Certifying the spin gap of a C₁₁H₁₁ radical with one square in the Hubbard model

The molecule is C₁₁H₁₁, with the SMILES [CH2]C(=C)C1=C(C=C)C=C1C=C. Its 11 carbons, numbered in that order, have one π orbital each, and the 11 bonds are 1–2–3, 4–5–6–7, 8–9–10–11, 2–4, 4–9 and 5–8. The Hamiltonian is H = −t Σ hᵢⱼ + U Σ nᵢ↑nᵢ↓, where hᵢⱼ = Σσ (c†ᵢσ cⱼσ + h.c.) hops along a bond. Here t = 1 and U = 1.5, so energies are in units of t.

For 11 π electrons in this finite lattice model, E(S) is the lowest energy with total spin S. Which spin lies lowest, and by how much?

Bounds are rounded outwards (lower ones down, upper ones up). Gaps and percentages come from the rounded numbers.

The Hückel levels are ±2.428, ±1.548, ±1.414, ±0.841 and 0 (three times), so 11 free electrons leave an open shell, with three in the three orbitals at 0. That level is spanned by |1⟩ − |3⟩, |1⟩ − |4⟩ + |8⟩ and |5⟩ − |7⟩ − |9⟩ + |11⟩. Atoms 1, 3, 4, 6, 8 and 10 form one sublattice, against five in the other, so Lieb's theorem gives S = 1/2, but not the size of the gap. The table has the first four of the six possible spins.

S | multiplets | free electrons | E(S) ≤ (Lanczos vector)
1/2 | 104,544 | −12.46 | −9.2938
3/2 | 81,675 | −12.46 | −9.2475
5/2 | 24,200 | −10.78 | −8.0306
7/2 | 2,904 | −7.95 | −5.9751

The trial states suggest Δ = E(3/2) − E(1/2) ≈ 0.0463, but a positive lower bound on Δ needs a lower bound on E(3/2) above −9.2938. We minimize ⟨H⟩ over moments for which ⟨A†B⟩ is a positive semidefinite matrix, and verify the dual solution in interval arithmetic. The sector enters as ⟨A†Z⟩ = 0 for Z = Σnᵢ − 11 and the total Sᶻ − S and S⁺, which annihilate a multiplet's top state. Moments are averaged over particle–hole conjugation and the four permutations of the atoms that preserve H. Rung 0 draws A and B from 1, cᵢσ, nᵢ, nᵢ↑nᵢ↓, cᵢ↑cᵢ↓ and the spins Sᵢ, and each later rung adds a family, all together with adjoints, spin-rotated images and i ↔ j.

rung | added | moments | seconds | E(1/2) ≥ | E(3/2) ≥ | Δ ≥ | Δ ≤
0 | – | 234 and 234 | 0.3 | −12.4635 | −12.4635 | −3.1697 | 3.2160
1 | nᵢ↓cᵢ↑ on the 11 atoms | 314 and 314 | 0.5 | −9.8350 | −9.4747 | −0.1809 | 0.5875
2 | Sᶻᵢcⱼ↑ + S⁻ᵢcⱼ↓ on the 11 bonds | 594 and 594 | 1.5 | −9.4875 | −9.3496 | −0.0558 | 0.2400
3 | Sᶻᵢcₖ↑ + S⁻ᵢcₖ↓ on the 13 pairs i, k two bonds apart | 1133 and 1133 | 5.7 | −9.4207 | −9.3141 | −0.0203 | 0.1732
4 | c†c and cc on all 55 pairs (the D, Q and G conditions) | 2957 and 2957 | 61 | −9.3396 | −9.2785 | 0.0153 | 0.0921
5 | c†ⱼ↓cᵢ↑cᵢ↓ on the 11 bonds | 3436 and 3436 | 73 | −9.3350 | −9.2735 | 0.0203 | 0.0875
6 | nᵢcⱼ↑ on the 11 bonds | 4040 and 4040 | 113 | −9.3286 | −9.2665 | 0.0273 | 0.0811

Rung 4 is the first to prove Δ > 0, and the last bracket is 116% as wide as the expected gap. For the other spins, rung 1 without the condition on S⁺ gives E(S) ≥ −8.2574 for all S ≥ 5/2. So the ground state is a doublet, and these bounds put every other spin at least 0.0273 higher. The differences of each rung's two lower bounds, 0.3603, 0.1379, 0.1066, 0.0611, 0.0615 and 0.0621 from rung 1 on, are only estimates. At rung 3, a rotation-invariant mixture with only ⟨S²⟩ ≥ 15/4 has 547 moments and gives E(3/2) ≥ −9.4223, a loss of 0.1082. Keeping Sᶻ = 3/2 but dropping the condition on S⁺ gives −9.3144, a loss of 0.0003.

Some uncertified moments at rung 6, beside the symmetry-averaged trial states', are:

moment | S = 1/2, optimum | S = 1/2, trial | S = 3/2, optimum | S = 3/2, trial
⟨Sᶻ₁⟩ | 0.243 | 0.247 | 0.332 | 0.332
⟨Sᶻ₂⟩ | −0.045 | −0.047 | −0.063 | −0.065
⟨Sᶻ₄⟩ | 0.118 | 0.123 | 0.210 | 0.212
⟨Sᶻ₅⟩ | −0.053 | −0.059 | 0.129 | 0.131
⟨Sᶻ₆⟩ | 0.014 | 0.017 | −0.033 | −0.035
⟨Sᶻ₇⟩ | −0.049 | −0.054 | 0.150 | 0.148
⟨Sᶻ₈⟩ | 0.117 | 0.124 | 0.199 | 0.200
⟨h₁₂⟩ | 1.172 | 1.180 | 1.169 | 1.173
⟨h₂₄⟩ | 0.917 | 0.908 | 0.927 | 0.921
⟨h₄₅⟩ | 0.823 | 0.824 | 0.818 | 0.819
⟨h₅₆⟩ | 0.998 | 0.990 | 1.004 | 0.997
⟨h₅₈⟩ | 0.970 | 0.972 | 0.990 | 0.994
⟨h₆₇⟩ | 1.561 | 1.577 | 1.557 | 1.570
electrons per orbital at −1.414 | 1.957 | 1.960 | 1.959 | 1.961
electrons per orbital at −0.841 | 1.919 | 1.924 | 1.925 | 1.933
electrons per orbital at 0.000 | 1.000 | 1.000 | 1.000 | 1.000
electrons per orbital at 0.841 | 0.081 | 0.076 | 0.075 | 0.067
electrons per orbital at 1.414 | 0.043 | 0.040 | 0.041 | 0.039

For other values of U the first rungs give these lower bounds on Δ.

U | E(1/2) ≤ | E(3/2) ≤ | difference | rung 1 | rung 2 | rung 3
1 | −10.245 | −10.223 | 0.022 | −0.091 | −0.031 | −0.012
2 | −8.443 | −8.368 | 0.075 | −0.279 | −0.080 | −0.030
4 | −5.931 | −5.754 | 0.177 | −0.570 | −0.129 | −0.032
8 | −3.492 | −3.292 | 0.200 | −0.615 | −0.129 | 0.014
16 | −1.847 | −1.718 | 0.129 | −0.417 | −0.083 | 0.034